Closed-form bounds for a benzenoid C₂₆H₁₆ hydrocarbon of six rings in the Hubbard model

The molecule is C₂₆H₁₆, with the SMILES c1ccc2c(c1)ccc1cc3ccc4c5ccccc5ccc4c3cc12. Its 26 carbons, numbered in that order, have one π orbital each, and the 31 bonds are 1–2–3–4–5–6, 7–8–…–26, 1–6, 4–26, 5–7, 9–26, 11–24, 14–23 and 15–20. The Hamiltonian is H = −t Σ hᵢⱼ + U Σ nᵢ↑nᵢ↓, where hᵢⱼ = Σσ (c†ᵢσ cⱼσ + h.c.) hops along a bond. Here t = 1 and U = 1, so energies are in units of t.

We bracket E₀, the lowest energy of this finite lattice model with 26 π electrons, from the bond graph and its spectrum. Working figures are rounded, while bounds come from interval arithmetic.

Bounds are rounded outwards (lower ones down, upper ones up), and working figures to the nearest. Gaps and percentages come from the printed bounds.

The graph is bipartite, with the 13 atoms 1, 3, 5, 8, 10, 12, 14, 16, 18, 20, 22, 24 and 26 on one sublattice and 13 on the other, so by Lieb's theorem the ground state has spin 0. Its adjacency matrix A has no zero eigenvalues, and the eigenvalues are ±x, where y = x² solves y¹³ − 31y¹² + 419y¹¹ − … − 361 = 0. So x = 2.54622, 2.37904, 2.10196, 1.78237, 1.55703, 1.48901, 1.36655, 1.24326, 1.08970, 0.90457, 0.78489, 0.62757 and 0.43776. Dropping the repulsion gives E₀ ≥ −2Σx ≥ −36.620.

At half filling the repulsion equals 0.5Σ(nᵢ − 1)². Give each atom all of its repulsion and half of each hop. Its d neighbours act as one orbital with hopping √d/2, so that star's lowest energy is 0.25 − √(0.0625 + d). With 16 of degree 2 and 10 of degree 3, E₀ ≥ −16×1.1862 − 10×1.5000 = −33.9792.

Langer and Mattis's bound splits H − 6.5 by spin, into two copies of Tσ + 0.25Σsᵢ(nᵢσ − ½), where Tσ is one spin's hopping and sᵢ = 2nᵢ,−σ − 1 = ±1 is conserved. With s the diagonal matrix of those signs, each is at least −½tr√(A² + 0.0625 − 0.25(As + sA)). Changing sign on one sublattice reverses only the last term, so by concavity it can be dropped:
E₀ ≥ 6.5 − tr√(A² + 0.0625) ≈ 6.5 − 2(2.5585 + 2.3921 + 2.1168 + 1.7998 + 1.5770 + 1.5099 + 1.3892 + 1.2681 + 1.1180 + 0.9385 + 0.8237 + 0.6755 + 0.5041) = −30.8424, and the certified bound is E₀ ≥ −30.843.

From above, the free determinant has double occupancy 1/4 on each atom, so E₀ ≤ 6.5 − 2Σx ≤ −30.119.

The free determinant Φ can also be mixed with Σ(nᵢ↑ − ½)(nᵢ↓ − ½)Φ. Φ's bond orders pᵢⱼ = (sign A)ᵢⱼ run from 0.452 on 4–26 to 0.781 on 7–8. Before rounding, they have Σp⁴ = 4.434 over all pairs and Σp³ = 6.840 over bonds. By Wick's theorem the new state has norm² v = (26 + 2×4.434)/16 = 2.179, and lies (36.620 + 2×6.840)/(4v) = 5.771 above Φ. This two-state mixture has about −30.120 + 2.8855 − √(2.8855² + v), and gives E₀ ≤ −30.475.

With the two-state mixture, −30.843 ≤ E₀ ≤ −30.475, a gap of 1.2% of that state's binding energy from separate atoms. Redoing the closed-form constructions at other U gives:

U | E₀ ≥ | ≤ free determinant | ≤ two-state mixture | gap to the best of these
0.25 | −35.042 | −34.994 | −35.018 | 0.069%
0.5 | −33.555 | −33.369 | −33.462 | 0.28%
2 | −26.338 | −23.619 | −24.862 | 5.9%
3 | −22.801 | −17.119 | −19.520 | 17%
4 | −19.984 | −10.619 | −14.306 | 40%